The lowest π level of CH⁶⁺ at R = 1.6, by local energies

In atomic units and in the 3D continuum, one electron has h = −∇²/2 − 6/r₁ − 1/r₂, with the two centres fixed 1.6 apart. Bound its lowest energy E with angular momentum 1 about the axis.

Final and intermediate bounds are rounded outwards (lower ones down, upper ones up), with their coefficients and those of P rounded in the safe direction. Gaps come from the printed bounds.

1. The united atom. Giving the centres 6/7 and 1/7 of the kinetic energy makes h an average of two atoms of charge 7, whose lowest level here has n = 2: E ≥ −7²/8 = −6.125.

2. Separation. Put ξ = (r₁ + r₂)/1.6, η = (r₂ − r₁)/1.6, x = (1 − η)/2 and ψ = ρe^(iφ)·(ξ + c)^σ·e^(βη − pξ)P(x), with σ = 11.2/(2p) − 2. Then hψ/ψ + 2p²/1.6² = (GP/P − f)/(2r₁r₂), where y = 1/(ξ + c),
f = σ[2pc + σ + 3 − 2(p(c² − 1) + c(σ + 1))y + (σ − 1)(c² − 1)y²] and GP = x(1 − x)(4(p² − β²)P + 4βP′ − P″) + (1 − 2x)((4β − 8)P − 2P′).
By Barta's inequality, P > 0 and GP ≥ P·max f prove that h, at angular momentum 1, is at least −2p²/R², with R the distance between the centres. P comes from the power series, and a polynomial is nonnegative on [0, 1] if its coefficients' running sums are. Here ρ and φ are cylindrical coordinates.
At p = 2.58, σ = 11.2/5.16 − 2 ≈ 0.17054, and c = 0.8 gives f ≤ 1.245 − 0.002y + 0.051y² ≤ 1.260 for 0 < y ≤ 1/1.8.
With β = 2, P = 1 − 0.63x + 0.64x² has GP − 1.260P = 0.0194x + 3.553872x² + 3.254512x³ − 6.800384x⁴, with running sums 0, 0.0194, 3.573272, 6.827784, 0.0274.
So E ≥ −2·2.58²/1.6² ≥ −5.2004.
At p = 2.555, σ = 11.2/5.11 − 2 ≈ 0.19178, and c = 0.808 gives f ≤ 1.4040 − 0.0291y + 0.0539y² ≤ 1.4044 for 0 < y ≤ 1/1.808.
With β = 1.9, P = 1 − 0.9022x + 0.6057x² − 0.1581x³ + 0.1356x⁴ has GP − 1.4044P = 0.00030968x + 0.0002063x² + 0.00107523x³ + 2.23741338x⁴ − 0.58566423x⁵ − 1.58273676x⁶, with running sums 0, 0.00030968, 0.00051598, 0.00159121, 2.23900459, 1.65334036, 0.0706036.
So E ≥ −2·2.555²/1.6² ≥ −5.1001.
At p = 2.554, σ = 11.2/5.108 − 2 ≈ 0.19264, and c = 0.808 gives f ≤ 1.4101 − 0.0296y + 0.0540y² ≤ 1.4103 for 0 < y ≤ 1/1.808.
With β = 2, P = 1 − 0.706x + 0.436x² − 0.071x³ + 0.083x⁴ + 0.048x⁵ + 0.064x⁶ has GP − 1.4103P = 0.0017 − 0.0006642x + 0.004730416x² + 0.006811588x³ + 0.010471452x⁴ − 0.017578144x⁵ + 4.16453256x⁶ − 2.910533376x⁷ − 0.645866496x⁸, with running sums 0.0017, 0.0010358, 0.005766216, 0.012577804, 0.023049256, 0.005471112, 4.170003672, 1.259470296, 0.6136038.
So E ≥ −2·2.554²/1.6² ≥ −5.0961.

3. A trial state. Take ρe^(iφ)·e^(−2.47ξ)Y with Y = 1 + 2η + 2.4η² + 2.6η³ + 1.4η⁴. The volume element is (ξ² − η²)dξ dη. So for charges Z₁ and Z₂ and a decay rate w in ξ, ⟨h⟩ = 2⟨w²(ξ² − 1) + (1 − η²)Y′²/Y² − R(Z₁ + Z₂)ξ − R(Z₁ − Z₂)η⟩/(R²⟨ξ² − η²⟩), with separate averages over ξ and η. The prefactor is harmonic, so it only changes the weights. The weight (ξ² − 1)e^(−4.94ξ) on ξ > 1 gives ⟨ξ⟩ ≈ 1.43894 and ⟨ξ²⟩ ≈ 2.16513. Also
Y² = 1 + 4η + 8.8η² + 14.8η³ + 18.96η⁴ + 18.08η⁵ + 13.48η⁶ + 7.28η⁷ + 1.96η⁸ and (1 − η²)Y′² = 4 + 19.2η + 50.24η² + 78.08η³ + 60.36η⁴ − 9.92η⁵ − 83.24η⁶ − 87.36η⁷ − 31.36η⁸.
The weight (1 − η²)Y² has mean 32638/9625 on |η| < 1, and gives ⟨η⟩ = 30320/48957, ⟨η²⟩ ≈ 0.453509 and ⟨(1 − η²)Y′²/Y²⟩ ≈ 2.81289. So
⟨h⟩ ≈ 2(2.47²·1.16513 + 2.81289 − 11.2·1.43894 − 8·0.619319)/(1.6²(2.16513 − 0.453509)), and ⟨h⟩ ≤ −5.0890.

Result: −5.0961 ≤ E ≤ −5.089. Relative to the trial state's total binding, 5.089, the gaps are 20.4% (united atom), 2.2% (P of degree 2), 0.22% (P of degree 4) and 0.14% (P of degree 6). Numerical separation gives −5.0907 (uncertified), 0.0054 above the lower bound and 0.0017 below the upper. At p = 2.554, the best functions of ξ and η would have max f ≈ 1.40788 and min GP/P ≈ 1.41948 (uncertified), where the proof has 1.4103 for both.
With the centres' own energy 6/1.6, the total lies between −1.3461 and −1.339, at least 3.1539 above the separated limit −9/2.

Second case. One electron has h = −∇²/2 − 6/r₁ − 1/r₂, with the two centres fixed 2.3 apart.

1. The united atom. As in the last case.

2. Separation. Put ξ = (r₁ + r₂)/2.3, η = (r₂ − r₁)/2.3, x = (1 − η)/2 and ψ = ρe^(iφ)·(ξ + c)^σ·e^(βη − pξ)P(x), with σ = 16.1/(2p) − 2. Then hψ/ψ + 2p²/2.3² = (GP/P − f)/(2r₁r₂), where y = 1/(ξ + c),
f = σ[2pc + σ + 3 − 2(p(c² − 1) + c(σ + 1))y + (σ − 1)(c² − 1)y²] and GP = x(1 − x)(4(p² − β²)P + 4βP′ − P″) + (1 − 2x)((4β − 11.5)P − 2P′).
At p = 3.66, σ = 16.1/7.32 − 2 ≈ 0.19945, and c = 0.86 gives f ≤ 1.894 − 0.031y + 0.042y² ≤ 1.894 for 0 < y ≤ 1/1.86.
With β = 2.9, P = 1 − 0.9x + 1.2x² has GP − 1.894P = 0.006 + 0.117x + 10.41664x² + 13.79904x³ − 23.93088x⁴, with running sums 0.006, 0.123, 10.53964, 24.33868, 0.4078.
So E ≥ −2·3.66²/2.3² ≥ −5.06450.
At p = 3.63, σ = 16.1/7.26 − 2 ≈ 0.21763, and c = 0.85 gives f ≤ 2.044 − 0.012y + 0.048y² ≤ 2.052 for 0 < y ≤ 1/1.85.
With β = 3, P = 1 − 0.78x + 0.74x² + 0.36x³ has GP − 2.052P = 0.008 − 0.00184x + 0.091992x² + 25.776832x³ − 19.668888x⁴ − 6.014736x⁵, with running sums 0.008, 0.00616, 0.098152, 25.874984, 6.206096, 0.19136.
So E ≥ −2·3.63²/2.3² ≥ −4.98182.
At p = 3.614, σ = 16.1/7.228 − 2 ≈ 0.22745, and c = 0.85 gives f ≤ 2.1315 − 0.0183y + 0.0488y² ≤ 2.1359 for 0 < y ≤ 1/1.85.
With β = 3, P = 1 − 0.82x + 0.57x² − 0.04x³ + 0.31x⁴ has GP − 2.1359P = 0.0041 + 0.045422x + 0.02348612x² + 0.03457376x³ + 14.62404076x⁴ − 9.5046056x⁵ − 5.03563504x⁶, with running sums 0.0041, 0.049522, 0.07300812, 0.10758188, 14.73162264, 5.22701704, 0.191382.
So E ≥ −2·3.614²/2.3² ≥ −4.93800.
At p = 3.61, σ = 16.1/7.22 − 2 ≈ 0.22992, and c = 0.85 gives f ≤ 2.1537 − 0.0200y + 0.0492y² ≤ 2.1573 for 0 < y ≤ 1/1.85.
With β = 3, P = 1 − 0.829x + 0.539x² − 0.108x³ + 0.147x⁴ + 0.149x⁵ has GP − 2.1573P = 0.0007 + 0.0043017x + 0.0068717x² − 0.0043604x³ + 0.0193021x⁴ + 11.5628043x⁵ − 9.0567432x⁶ − 2.4031316x⁷, with running sums 0.0007, 0.0050017, 0.0118734, 0.007513, 0.0268151, 11.5896194, 2.5328762, 0.1297446.
So E ≥ −2·3.61²/2.3² ≥ −4.92707.

3. A trial state. Take ρe^(iφ)·e^(−3.5ξ)Y with Y = 1 + 2.6η + 5η² + 10η³ + 7η⁴. The weight (ξ² − 1)e^(−7ξ) on ξ > 1 gives ⟨ξ⟩ = 73/56 and ⟨ξ²⟩ = 171/98. Also
Y² = 1 + 5.2η + 16.76η² + 46η³ + 91η⁴ + 136.4η⁵ + 170η⁶ + 140η⁷ + 49η⁸ and (1 − η²)Y′² = 6.76 + 52η + 249.24η² + 693.6η³ + 1204η⁴ + 934.4η⁵ − 676η⁶ − 1680η⁷ − 784η⁸.
The weight (1 − η²)Y² has mean about 14.488058 on |η| < 1, and gives ⟨η⟩ ≈ 0.7233783, ⟨η²⟩ ≈ 0.5590532 and ⟨(1 − η²)Y′²/Y²⟩ ≈ 4.779106. So
⟨h⟩ ≈ 2(3.5²·0.744898 + 4.779106 − 16.1·1.303571 − 11.5·0.7233783)/(2.3²(1.744898 − 0.5590532)), and ⟨h⟩ ≤ −4.91055.

Result: −4.92707 ≤ E ≤ −4.91055. Relative to the trial state's total binding, 4.91055, the gaps are 24.7% (united atom), 3.1% (P of degree 2), 1.5% (P of degree 3), 0.56% (P of degree 4) and 0.34% (P of degree 5). Numerical separation gives −4.92291 (uncertified). At p = 3.61, the best functions of ξ and η would have max f ≈ 2.15508 and min GP/P ≈ 2.16800 (uncertified), where the proof has 2.1573 for both.
With the centres' own energy 6/2.3, the total lies between −2.31838 and −2.30185, at least 2.18162 above the separated limit −9/2.